Testing a 2-RDM bound against second-order perturbation theory: 6 electrons in 6 orbitals of the anion C=C([O-])N=N

The anion C₂H₃N₂O⁻ (SMILES C=C([O-])N=N, with its heavy atoms numbered from the left). Bond lengths in Å: C1–C2 1.37; C2–O 1.26; C1–H6, C1–H7 1.08. We keep 6 electrons in 6 localized RHF/6-31G orbitals, and freeze the other 32. Filled in the mean field: 1 = σ(C1–H7), 2 = σ(C1–H6), 3 = π(C1–C2). Empty: 4 = π*(C1–C2–O), 5 = σ*(C1–H7), 6 = σ*(C1–H6).

H = Σ h_pq E_pq + ½ Σ (pq|rs)(E_pq E_rs − δ_qr E_ps), where E_pq = a_p†a_q + b_p†b_q, and a and b annihilate up and down electrons. Our bounds are for this finite model, defined by these rounded integrals, with h_pq = h_qp, (pq|rs) = (qp|rs) = (rs|pq) and all others zero. Repulsion integrals under 8 were replaced by their mean field. All energies are in millihartree.
h11 = −2692, h22 = −2681, h33 = −2116, h44 = −1528, h55 = −1820, h66 = −1822, h12 = −126, h15 = −319, h16 = −49, h25 = −50, h26 = −324, h34 = −378, h56 = −26
(11|11) = 683, (11|22) = 395, (11|33) = 392, (11|44) = 334, (11|55) = 640, (11|66) = 412, (22|22) = 681, (22|33) = 388, (22|44) = 334, (22|55) = 410, (22|66) = 640, (33|33) = 438, (33|44) = 418, (33|55) = 393, (33|66) = 392, (44|44) = 486, (44|55) = 338, (44|66) = 340, (55|55) = 647, (55|66) = 428, (66|66) = 649
(12|12) = 16, (13|13) = 25, (14|14) = 16, (15|15) = 157, (16|16) = 21, (23|23) = 24, (24|24) = 16, (25|25) = 21, (26|26) = 157, (34|34) = 109, (35|35) = 15, (36|36) = 16, (45|45) = 12, (46|46) = 12, (56|56) = 23
(11|12) = 16, (11|25) = 31, (11|26) = 97, (11|34) = 97, (22|12) = 16, (22|15) = 96, (22|16) = 30, (22|34) = 97, (33|15) = 79, (33|26) = 81, (33|34) = 27, (33|56) = −16, (44|15) = 68, (44|26) = 67, (44|34) = −50, (44|56) = −16, (55|12) = 10, (55|25) = 23, (55|26) = 105, (55|34) = 96, (66|12) = 11, (66|15) = 105, (66|16) = 23, (66|34) = 97
(12|15) = 12, (12|16) = 15, (12|25) = 15, (12|26) = 12, (12|34) = 12, (12|56) = 14, (13|14) = 19, (13|23) = 11, (13|24) = 10, (13|35) = 16, (13|45) = 14, (13|46) = 8, (14|23) = 10, (14|24) = 9, (14|35) = 13, (14|45) = 12, (15|26) = 41, (15|34) = 32, (15|56) = −10, (16|25) = 13, (16|34) = 9, (16|56) = 18, (23|24) = 19, (23|36) = 16, (23|46) = 14, (24|36) = 13, (24|46) = 12, (25|34) = 9, (25|56) = 18, (26|34) = 32, (26|56) = −10, (35|45) = 13, (36|46) = 13

To see why a bound on the energy E of the lowest singlet is loose, we weaken the correlation. Let F = Σ ε_p n_p, where ε is the diagonal of the Fock matrix, and replace H by F + λ(H − F). Does the bound get the energy right to second order in λ, and which conditions make it do so? The variational 2-RDM (two-electron reduced density matrix) lower bound, or bootstrap, is a semidefinite program. Its unknowns are the one- and two-body moments (expectation values), and it minimizes ⟨H⟩ under conditions that the true state meets. The moments that it finds, the minimizer, need not be those of any state. They can be taken real, and averaged over spin rotations and the changes of orbitals' signs that leave H unchanged. We start with the sum rules ⟨N⟩ = 6, ⟨E_pq N⟩ = 6⟨E_pq⟩ and ⟨S²⟩ = 0, and with ⟨O†O⟩ ≥ 0 for every O that removes two electrons (the P condition), adds two (Q) or moves one (G). At each step we try further conditions, shortlist them by their results, and from that list keep the cheapest that gains at least nine tenths as much as the best, as λ → 0 when we aim at weak coupling and otherwise at λ = 1. But if we aim at weak coupling and some get the second order right, we keep the cheapest of those.

For orbital 1, say, α1 = a1†a1, β1 = b1†b1, α1′ = 1 − α1, n1 = E11, m1 = 2 − n1, S1 is its spin, and s1 and d1 project on single and double occupation. A configuration lists the number of electrons in each orbital. The upper bound comes from a trial state, here the lowest singlet eigenvector, at −8654.986. Its main configurations, with their weights rounded down, are 222000 96.2%, 220200 1.7%, 202002 0.72%, 022020 0.72%, 121110 0.13%, 211101 0.13%. Numbers are computed in floating point unless they are called proved. Proved bounds are rounded outwards. Unproved energies and gains can be off by 1 in their last digit, as we round them so that they add up. Working uses the printed numbers, an expectation value given without working uses the unrounded moments, and a 0 may be a small number rounded.

The ε_p = h_pp + Σ_i [2(pp|ii) − (pi|pi)], summed over filled i, are −476, −474, −167, 503, 873 and 872. The mean-field determinant has ⟨H⟩ = −8606.
Second-order perturbation theory lowers the energy by λ² times the sum over excitations of a squared matrix element divided by the rise in F. That is 157²/2692 ≈ 9.16 for 22→66, 157²/2698 ≈ 9.14 for 11→55, 109²/1340 ≈ 8.87 for 33→44, 4(41² − 41·13 + 13²)/2695 ≈ 1.95 for 12→56, 4(13² − 13·32 + 32²)/2016 ≈ 1.54 for 23→46, 4(13² − 13·32 + 32²)/2019 ≈ 1.54 for 13→45, 21²/2694 ≈ 0.16 for 22→55, 21²/2696 ≈ 0.16 for 11→66 and 0.90 for the rest, which add up to 33.42.

At λ = 1, ½ and ¼, the lowest singlet's energy less the determinant's, divided by λ², is −48.986, −39.442 and −36.137. The gaps that P, Q and G leave, divided by λ², are 4.339, 3.254 and 2.851. Their limit as λ → 0 comes from another semidefinite program, for the first- and second-order changes in the moments, and is 2.520. It isn't zero, so P, Q and G get even the second-order energy wrong.

Step 1. We aim at weak coupling, and look at λ = ¼, with the lowest eigenvector there as the trial state. We show a few of the moments, rounded, in units of 10⁻⁶. We mostly pick ones that differ a lot from the trial state's, or that a test below depends on.
moment | meaning | trial state | minimizer
d4 | π*(C1–C2–O) doubly occupied | 513 | 595
m1m2 | holes in σ(C1–H7) times holes in σ(C1–H6) | 52 | 393
m1n5 | holes in σ(C1–H7) times electrons in σ*(C1–H7) | 1102 | 1276
m1n6 | holes in σ(C1–H7) times electrons in σ*(C1–H6) | 70 | 348
S3·S4 | spin correlation of π(C1–C2) and π*(C1–C2–O) | −64 | −63
E21² | a pair from σ(C1–H7) to σ(C1–H6) | 131 | 214
E51² | a pair from σ(C1–H7) to σ*(C1–H7) | −31628 | −34066
Against the trial state, the minimizer changes the terms of H that move no electrons by +0.180. Among the others, it saves most on moving a pair from σ(C1–H7) to σ*(C1–H7) (−0.096), then a pair from σ(C1–H6) to σ*(C1–H6) (−0.094), then a pair from π(C1–C2) to π*(C1–C2–O) (−0.054).
With K = n4 + n5 + n6 electrons excited, ⟨K(K − 1)⟩/⟨K⟩ would be 1 for double excitations alone. It is 1.00 in the trial state and 1.55 in the minimizer, whose excitations come in larger bunches.

To leading order, a double excitation's probability is the square of its amplitude, the moment that moves two electrons from given filled to given empty spin orbitals. So the sum of those squares, divided by half the number of excited electrons, should be at most 1 to that order. It is 0.999 in the trial state and 1.116 in the minimizer, which gets more amplitude than it pays for in excited electrons.

To find the numbered tests, we scan thousands of simple inequalities at the minimizer, and pick a few that it breaks, favouring short ones with a large estimated gain.

Erdahl's T1 condition is ⟨O†O + OO†⟩ ≥ 0 for any sum O of products of three annihilators. The three-body terms cancel.
(1) This tests the amplitude for moving a pair from σ(C1–H7) to σ(C1–H6) with the T1 operators u = a1b1a5 and v = a2b2a5, writing (u,v) for ⟨u†v + vu†⟩.
(u,u) = ⟨α1β1α5 + α1′β1′α5′⟩ = ⟨α5 + α1′β1′ − α1′α5 − β1′α5⟩ = 335 + 302 − 334 − 304 = −1, which is already impossible
(v,v) = ⟨α2β2α5 + α2′β2′α5′⟩ = ⟨α5 + α2′β2′ − α2′α5 − β2′α5⟩ = 335 + 303 − 76 − 97 = 465
(u,v) = ⟨a2†b2†b1a1⟩ = 107
For O = 6u − v, (O,O) = 36(−1) + 465 − 12(107) = −855, which is impossible. The trial state gives 377. Mixing in 855/1232 ≈ 69% of the trial state would repair it, so alone it can close at most that much of the gap.

(2) The spin of π(C1–C2) can couple to π*(C1–C2–O) only while that holds one electron, and S3·S4 is −¾ in a singlet and ¼ in a triplet. So S3·S4 ≥ −¾ s4.
⟨¾ s4 + S3·S4⟩ = ¾(62) + (−63) = −16.5, which is impossible. The trial state gives 22. So alone it can close at most 16.5/38.5 ≈ 43% of the gap.

T2 is like T1, but for products of a creator followed by two annihilators. T2′ extends T2 by letting each of its two squares add its own single annihilators, on any of the same orbitals, to O. Braces limit O to some orbitals. Three sets in braces give the orbitals for each of O's three factors. Doublet or quartet limits O to that spin. We can ask that a few orbitals have a positive reduced density matrix, with only the electron numbers and spins that the other orbitals can complete. Its higher moments are new unknowns, shared with any other condition on those orbitals.
A condition's cost is its number of Lagrange multipliers: one for an equation or inequality, and r(r + 1)/2 for each spin block with r rows, which makes 2034 for P, Q and G.
Several candidates are chosen in advance, with each factor on all the filled or all the empty orbitals. They include two blocks of T2′ that we already expect, together, to get the second order right. To search for good orbitals for another condition, we estimate the gains of many choices at the λ that we look at, solve with up to three of the most promising, and list the best at that λ. Other candidates may just take the orbitals of a numbered test. In all we solve with 20 conditions, and list 13.
condition | cost | gap/λ² at 1 | at ½ | at ¼ | as λ → 0
(1) alone | 1 | 4.257 | 3.115 | 2.716 | 2.398
(2) alone | 1 | 4.339 | 3.235 | 2.818 | 2.476
T1 on {1,2,3}{4,5,6}{4,5,6} | 423 | 1.461 | 0.633 | 0.507 | 0.513
T2 on {1,2,3}†{4,5,6}{4,5,6} | 423 | 4.339 | 3.254 | 2.851 | 2.520
T2 on {1,2,6} | 423 | 4.184 | 3.065 | 2.688 | 2.380
T2′ on {1,2,3}†{4,5,6}{4,5,6} | 825 | 2.033 | 0.959 | 0.628 | 0.423
T2′ on {4,5,6}†{1,2,3}{1,2,3} | 825 | 2.101 | 0.944 | 0.609 | 0.397
density matrix of {1,3,4,5} | 860 | 3.203 | 2.288 | 1.972 | 1.727
T2′ on {1,2,5}†{5,6}{1,2,5} | 981 | 3.097 | 2.134 | 1.873 | 1.680
quartet T2 on {1,2,3,4,6} | 1275 | 2.494 | 1.644 | 1.369 | 1.176
T2′ on {1,2,3}†{4,5,6}{4,5,6} plus T2′ on {4,5,6}†{1,2,3}{1,2,3} | 1650 | 1.508 | 0.542 | 0.234 | 0.000
T2 on {1,2,3}†{1,2,3}{4,5,6} | 1863 | 1.661 | 0.735 | 0.532 | 0.448
doublet T1 | 2485 | 0.475 | 0.228 | 0.201 | 0.203
The cheapest that gets the second order right, to these digits, is T2′ on {1,2,3}†{4,5,6}{4,5,6} plus T2′ on {4,5,6}†{1,2,3}{1,2,3}. We keep T2′ on {1,2,3}†{4,5,6}{4,5,6} plus T2′ on {4,5,6}†{1,2,3}{1,2,3}.

Step 2. We aim at full strength, and look at λ = 1. The unit is now 10⁻⁴.
moment | meaning | trial state | minimizer
d5 | σ*(C1–H7) doubly occupied | 76 | 91
m1m2 | holes in σ(C1–H7) times holes in σ(C1–H6) | 15 | 96
n4n5 | electrons in π*(C1–C2–O) times electrons in σ*(C1–H7) | 22 | 97
n4n6 | electrons in π*(C1–C2–O) times electrons in σ*(C1–H6) | 22 | 110
E51² | a pair from σ(C1–H7) to σ*(C1–H7) | −1718 | −1752
Against the trial state, the minimizer changes the terms of H that move no electrons by +2.68. Among the others, it saves most on moving a pair from σ(C1–H7) to σ*(C1–H7) (−0.53), then a pair from σ(C1–H6) to σ*(C1–H6) (−0.47), then two electrons from σ(C1–H7) and π(C1–C2) to π*(C1–C2–O) and σ*(C1–H7) (−0.25).
⟨K(K − 1)⟩/⟨K⟩ is 1.56, against 1.04 in the trial state.

(3) This tests the amplitude for moving two electrons from σ(C1–H7) and π*(C1–C2–O) to π(C1–C2) and σ*(C1–H7) with the T2 operators u = b5†a1a5, v = b5†a3a4 and w = b4†a3a5.
(u,u) = ⟨α1α5β5′ + α1′α5′β5⟩ = ⟨α5 − α1′α5 + α1′β5 − α5β5⟩ = 94 − 92 + 87 − 91 = −2, which is already impossible
(v,v) = ⟨α3α4β5′ + α3′α4′β5⟩ = ⟨α4 − α3′α4 + α3′β5 − α4β5⟩ = 201 − 198 + 20 − 25 = −2, which is already impossible
(w,w) = ⟨α3β4′α5 + α3′β4α5′⟩ = ⟨α5 + α3′β4 − α3′α5 − β4α5⟩ = 94 + 189 − 19 − 25 = 239
(u,v) = ⟨a1†a5†a4a3⟩ = 0
(u,w) = ⟨−a3†b5†b4a1⟩ = 40
(v,w) = ⟨−a5†b5†b4a4⟩ = −18
For O = 4u − 2v − w, (O,O) = 16(−2) + 4(−2) + 239 − 16(0) − 8(40) + 4(−18) = −193, which is impossible. The trial state gives 80.

(4) X = β2′ + α5 − α1′ takes integer values, so X(X − 1) ≥ 0.
⟨½X(X − 1)⟩ = ⟨α1′ − α1′β2′ − α1′α5 + β2′α5⟩ = 95 − 29 − 92 + 19 = −7, which is impossible. The trial state gives 4.6.

Three-positivity is ⟨O†O⟩ ≥ 0 for every O with terms of degree one and three, with the three-body moments as new unknowns.
We solve with 13 conditions, and list 8.
condition | cost | gap/λ² at 1 | at ½ | at ¼ | as λ → 0
density matrix of {1,2,5} | 105 | 1.375 | 0.485 | 0.207 | 0.000
T1 on {1,2,3}{1,2,3}{4,5,6} | 423 | 0.888 | 0.250 | 0.104 | 0.000
T1 on {1,2,3}{4,5,6}{4,5,6} | 423 | 0.909 | 0.273 | 0.111 | 0.000
density matrix of {1,3,4,5} | 860 | 1.165 | 0.421 | 0.183 | 0.000
density matrix of {1,2,5,6} | 860 | 0.958 | 0.342 | 0.148 | 0.000
T1 on {1,2,3,4,6} | 875 | 0.980 | 0.341 | 0.147 | 0.000
three-positivity on {2,5,6} | 1094 | 1.377 | 0.489 | 0.212 | 0.000
T2 on {4,5,6}†{1,2,3}{4,5,6} | 1863 | 0.941 | 0.261 | 0.106 | 0.000
We keep T1 on {1,2,3}{1,2,3}{4,5,6}.

Step 3. We aim at full strength, and look at λ = 1.
moment | meaning | trial state | minimizer
m1m2 | holes in σ(C1–H7) times holes in σ(C1–H6) | 15 | 73
m1n6 | holes in σ(C1–H7) times electrons in σ*(C1–H6) | 18 | 74
m2n5 | holes in σ(C1–H6) times electrons in σ*(C1–H7) | 18 | 73
E43² | a pair from π(C1–C2) to π*(C1–C2–O) | −2614 | −2638
E51E43 | electrons from σ(C1–H7) to σ*(C1–H7) and from π(C1–C2) to π*(C1–C2–O) | −502 | −539
Against the trial state, the minimizer changes the terms of H that move no electrons by +1.93. Among the others, it saves most on moving two electrons from σ(C1–H7) and π(C1–C2) to π*(C1–C2–O) and σ*(C1–H7) (−0.27), then a pair from π(C1–C2) to π*(C1–C2–O) (−0.26), then two electrons from σ(C1–H6) and π(C1–C2) to π*(C1–C2–O) and σ*(C1–H6) (−0.25).
⟨K(K − 1)⟩/⟨K⟩ is 1.27, against 1.04 in the trial state.

We solve with 6 conditions, and list 4.
condition | cost | gap/λ² at 1 | at ½ | at ¼ | as λ → 0
density matrix of {1,2,5,6} | 860 | 0.490 | 0.111 | 0.043 | 0.000
T2 on {1,2,3}†{1,2,3}{4,5,6} | 1863 | 0.814 | 0.203 | 0.079 | 0.000
T2′ on {1,2,5,6} | 2928 | 0.661 | 0.175 | 0.072 | 0.000
quartet T2 | 4095 | 0.319 | 0.080 | 0.032 | 0.000
We keep quartet T2.

Step 4. We aim at full strength, and look at λ = 1.
moment | meaning | trial state | minimizer
m1m2 | holes in σ(C1–H7) times holes in σ(C1–H6) | 15 | 38
m1n6 | holes in σ(C1–H7) times electrons in σ*(C1–H6) | 18 | 38
m2n5 | holes in σ(C1–H6) times electrons in σ*(C1–H7) | 18 | 38
E62² | a pair from σ(C1–H6) to σ*(C1–H6) | −1722 | −1730
E61E43 | electrons from σ(C1–H7) to σ*(C1–H6) and from π(C1–C2) to π*(C1–C2–O) | −207 | −271
Against the trial state, the minimizer changes the terms of H that move no electrons by +0.72. Among the others, it saves most on moving a pair from σ(C1–H6) to σ*(C1–H6) (−0.12), then two electrons from σ(C1–H7) and π(C1–C2) to π*(C1–C2–O) and σ*(C1–H6) (−0.12), then a pair from σ(C1–H7) to σ*(C1–H7) (−0.11).

We solve with 5 conditions, and list 4.
condition | cost | gap/λ² at 1 | at ½ | at ¼ | as λ → 0
T1 on {1,2,3}{4,5,6}{4,5,6} | 423 | 0.307 | 0.078 | 0.032 | 0.000
T2 on {4,5,6}†{1,2,3}{4,5,6} | 1863 | 0.319 | 0.077 | 0.030 | 0.000
all of T1 | 2695 | 0.227 | 0.071 | 0.029 | 0.000
T2′ on {1,2,3,5,6}†{1,2,4}{2,4,5,6} | 7363 | 0.278 | 0.078 | 0.031 | 0.000
We keep all of T1.

At λ = 1 the gap is now 0.227, and the error in the second-order energy has gone from 2.520 to 0.000. Leaving out each addition in turn would lose 0.068, 0.000, 0.099 and 0.092 at λ = 1. For comparison, P, Q and G would leave 0.473 with all of T1 at a cost of 2695, or 0.036 with all of T2′ at a cost of 30201.

For the conditions that we kept, the Lagrange multipliers write H as a constant plus terms with nonnegative expectation values (a sum-of-squares certificate, too long to print). Rounding them and the trial state, checking in exact arithmetic and rounding the result outwards proves −8655.214 ≤ E ≤ −8654.986.
Evaluating the certificate in the trial state shows where the remaining gap is, rounded so as to add up: 0.017 in P, 0.017 in Q, 0.098 in G, 0.022 in T2′ on {1,2,3}†{4,5,6}{4,5,6} plus T2′ on {4,5,6}†{1,2,3}{1,2,3}, 0.036 in quartet T2 and 0.037 in all of T1. The other condition has under 0.001.